Ground state of a quantum graph with two independent loops and five Dirichlet ends

The wires are AB, AC, AD, BG, CF, DE, DF, EG, BO, CO, EO, FO, GO of length 1. On each, the Hamiltonian is −d²/dx². At an end marked O, ψ = 0. At the vertices A to G, ψ is continuous and its outgoing slopes add up to zero. Bound the lowest level λ₁.

Bounds are rounded outwards (lower ones down, upper ones up), and the tabulated energies are rounded up. Gaps come from the printed bounds.

The total length is 13, and every point has two routes to O that share no wire, so rearrangement onto an interval gives λ₁ ≥ π²/169 ≥ 0.0584.

The torsion function w solves −w″ = 1. Its vertex values, named after the vertices, obey Σ(own − neighbour's)/ℓ = Σℓ/2, summed over a vertex's wires, of lengths ℓ:

6A − 2B − 2C − 2D = 3
−2A + 6B − 2G = 3
−2A + 6C − 2F = 3
−2A + 6D − 2E − 2F = 3
−2D + 6E − 2G = 3
−2C − 2D + 6F = 3
−2B − 2E + 6G = 3

So (A, B, C, D, E, F, G) = (29, 21, 22, 29, 21, 22, 19)/10.

wire | ℓ | w, with x from the first end | maximum | ∫w | ∫w²
AB | 1 | 29/10 − 3x/10 − x²/2 | 29/10 at A | 31/12 | 6.728
AC | 1 | 29/10 − x/5 − x²/2 | 29/10 at A | 79/30 | 6.977
AD | 1 | 29/10 + x/2 − x²/2 | 121/40 at x = 1/2 | 2.983 | 8.902
BG | 1 | 21/10 + 3x/10 − x²/2 | 2.145 at x = 3/10 | 25/12 | 4.345
CF | 1 | 11/5 + x/2 − x²/2 | 93/40 at x = 1/2 | 2.283 | 5.215
DE | 1 | 29/10 − 3x/10 − x²/2 | 29/10 at D | 31/12 | 6.728
DF | 1 | 29/10 − x/5 − x²/2 | 29/10 at D | 79/30 | 6.977
EG | 1 | 21/10 + 3x/10 − x²/2 | 2.145 at x = 3/10 | 25/12 | 4.345
BO | 1 | 21/10 − 8x/5 − x²/2 | 21/10 at B | 17/15 | 1.653
CO | 1 | 11/5 − 17x/10 − x²/2 | 11/5 at C | 1.183 | 1.805
EO | 1 | 21/10 − 8x/5 − x²/2 | 21/10 at E | 17/15 | 1.653
FO | 1 | 11/5 − 17x/10 − x²/2 | 11/5 at F | 1.183 | 1.805
GO | 1 | 19/10 − 7x/5 − x²/2 | 19/10 at G | 31/30 | 1.370

For a positive function, the least value of −w″/w is a lower bound (Barta), so λ₁ ≥ 1/max w ≥ 0.3305. As a trial state, w gives λ₁ ≤ ∫w/∫w² ≈ 25.53/58.50, at most 0.4365.

A bound on λ₂ comes from the trace of the Green function. Between vertices it is the inverse R of the conductance matrix, and 615R has the lower triangle

A: 377
B: 153 297
C: 166 69 308
D: 197 93 121 377
E: 93 72 54 153 297
F: 121 54 143 166 69 308
G: 82 123 41 82 123 41 287

Setting ψ = 0 at all vertices lowers no level, and reduces Σ1/λₙ by T = Σℓ(Rᵤᵤ + Rᵤᵥ + Rᵥᵥ)/3 = (827 + 851 + 951 + 707 + 759 + 827 + 851 + 707 + 297 + 308 + 297 + 308 + 287)/1845 = 2659/615. It leaves the lowest levels π² and π². So 1/λ₁ ≤ T + 1/π², or λ₁ ≥ 0.2259, and 1/λ₂ ≤ T + 2/π² − 1/0.4365, or λ₂ ≥ 0.447. That barely clears 0.4365.

Grounding one more vertex (ψ = 0 there) gives a lowest level of at most λ₂. The new torsion function peaks at 1.510 for A, 2.245 for B, 2.052 for C, 1.510 for D, 2.245 for E, 2.052 for F and 2.482 for G. With A grounded it has B = 12/13, C = 12/13, D = 18/13, E = 18/13, F = 33/26, G = 33/26 and peaks on DE, so Barta gives λ₂ ≥ 0.662.

With more digits, the energy of w is 25.533/58.503 ≈ 0.43644, and its variance is 13/58.503 − 0.43644² ≈ 0.03173. Temple's bound is 0.43644 − 0.03173/(0.662 − 0.43644), so λ₁ ≥ 0.2957, no better than Barta's 0.3305. Each further step solves −v″ = w and replaces w by v. The table gives its energy and variance, and Temple's bound both with λ₂ ≥ 0.662 and with λ₂ ≥ 1.28, which an exact count of levels proves.

step | upper | variance | lower, with 0.662 | with 1.28 | smaller gap/upper | time so far
1 | 0.4365 | 0.03173 | 0.2957 | 0.3988 | 8.6% | <1 ms
2 | 0.43069 | 0.00036 | 0.42913 | 0.43026 | 0.10% | 2 ms
3 | 0.4304395 | 2.27×10⁻⁵ | 0.430341 | 0.430412 | 0.0064% | 3 ms
4 | 0.43041887 | 2.11×10⁻⁶ | 0.4304097 | 0.4304163 | 0.00060% | 5 ms